Rydberg blockade on a 27-site patch of the square lattice, at detuning Δ = −1

27 atoms sit on a square grid of spacing 1 (dots are empty):
  .  1  .  .  .
  2  3  4  5  6
  7  8  9 10 11
 12 13 14 15 16
 17 18 19 20 21
 22 23 24 25 26
  . 27  .  .  .
A radius of 2.1 blockades 110 pairs. No such pair may be doubly excited. In units of half the Rabi frequency, H = −Σ σˣᵢ − Δk on the allowed configurations, where k counts excited atoms and Δ = −1. Bound the lowest energy E₀.

Bounds, including those on Hψ/ψ, ⟨k⟩ and the cliques' levels, are rounded outwards (lower ones down, upper ones up). Widths come from the printed bounds.

Keeping the blockade only inside the cliques {1,2,3,4,8}, {5,6,10,11}, {7,12,17}, {9,13,14,15,19}, {16,20,21,26}, {18,22,23,24,27}, {25} enlarges the space, which can only lower the energy. Each clique is then a superatom whose drive grows as √size, with lowest level −(−1 + √(1 + 4×5))/2 > −1.792, −(−1 + √(1 + 4×4))/2 > −1.562, −(−1 + √(1 + 4×3))/2 > −1.303 and −(−1 + √(1 + 4×1))/2 > −0.619, so E₀ ≥ −3×1.792 − 2×1.562 − 1.303 − 0.619 = −10.422.

Off-diagonal elements are ≤ 0, so E₀ ≥ min Hψ/ψ for any ψ > 0 (Barta). The N(k) configurations with k excitations leave at most F(k) atoms free to be excited. Take ψ = 0.37ᵏ. Then Hψ/ψ (last column) is lowest for an excited set that leaves the most free:
k | N | such a set | its free atoms | F | −k/0.37 + k − 0.37F ≥
0 | 1 | {} | {1…27} | 27 | −9.99
1 | 27 | {1} | {5,6,7,9…27} | 22 | −9.85
2 | 241 | {1,6} | {7,9,12,13,14,15,17…27} | 17 | −9.7
3 | 879 | {1,5,7} | {14,16,18…27} | 12 | −9.55
4 | 1307 | {1,6,26,27} | {7,9,12,13,14,15,17,19} | 8 | −9.78
5 | 715 | {1,5,16,25,27} | {7,12,13,17} | 4 | −10
6 | 107 | {1,5,7,14,21,22} | {} | 0 | −10.22
So this ψ gives E₀ ≥ −10.22. From above, ψ = 0.3ᵏ weights the rows by N×0.09ᵏ, mostly k = 0 (16.36%), k = 1 (39.75%), k = 2 (31.93%), k = 3 (10.48%) and k = 4 (1.40%). The unrounded weights give ⟨k⟩ ≥ 1.410, so E₀ ≤ −(−1 + 2/0.3)⟨k⟩ ≤ −7.99.

Now let ψ be any function of k. Barta gives E₀ ≥ −9.73 if every ratio r(k) = ψ(k+1)/ψ(k) has F(k)r(k) ≤ 9.73 + k − k/r(k−1). Rounding each down:
  r(0) = 9.73/27 → 0.36
  r(1) = (9.73 + 1 − 1/0.36)/22 → 0.361
  r(2) = (9.73 + 2 − 2/0.361)/17 → 0.364
  r(3) = (9.73 + 3 − 3/0.364)/12 → 0.374
  r(4) = (9.73 + 4 − 4/0.374)/8 → 0.379
  r(5) = (9.73 + 5 − 5/0.379)/4 → 0.384
and finally 9.73 + 6 − 6/0.384 ≈ 0.11 ≥ 0. This is a tridiagonal eigenproblem with squared off-diagonals (k+1)F(k) = 27, 44, 51, 48, 40, 24. Rayleigh's upper bound replaces F(k) by its mean (k+1)N(k+1)/N(k), giving 27, 2²×241/27 ≈ 35.7, 3²×879/241 ≈ 32.8, 4²×1307/879 ≈ 23.8, 5²×715/1307 ≈ 13.7, 6²×107/715 ≈ 5.39.

Barta's and Rayleigh's bounds, each optimized separately, with parameters counted after symmetry and widths relative to the 8.1456 that driving provably gains:
  ψ(k), from the two tridiagonal eigenvalues (6 parameters): [−9.7258, −8.0221], 21%
  a factor per excited atom (16 parameters, 0.1 s): [−9.8747, −8.1239], 21%
  × a function of k (21 parameters, 0.3 s): [−8.7934, −8.1311], 8.1%
  × a factor per free atom (36 parameters, 0.6 s): [−8.2501, −8.1450], 1.3%
  × pair factors at distance 2 in the blockade graph (111 parameters, 5 s): [−8.1882, −8.1453], 0.53%
  eigenvector (all 3277 configurations): [−8.1457, −8.1456]

Eigenvectors also give E₀ ≥ −7.7547 at Δ = −1.25 and −8.5684 at −0.75. By concavity in Δ, the ground state's ⟨k⟩ lies between 4(8.1456 − 7.7547) = 1.5636 and 4(8.5684 − 8.1456) = 1.6912.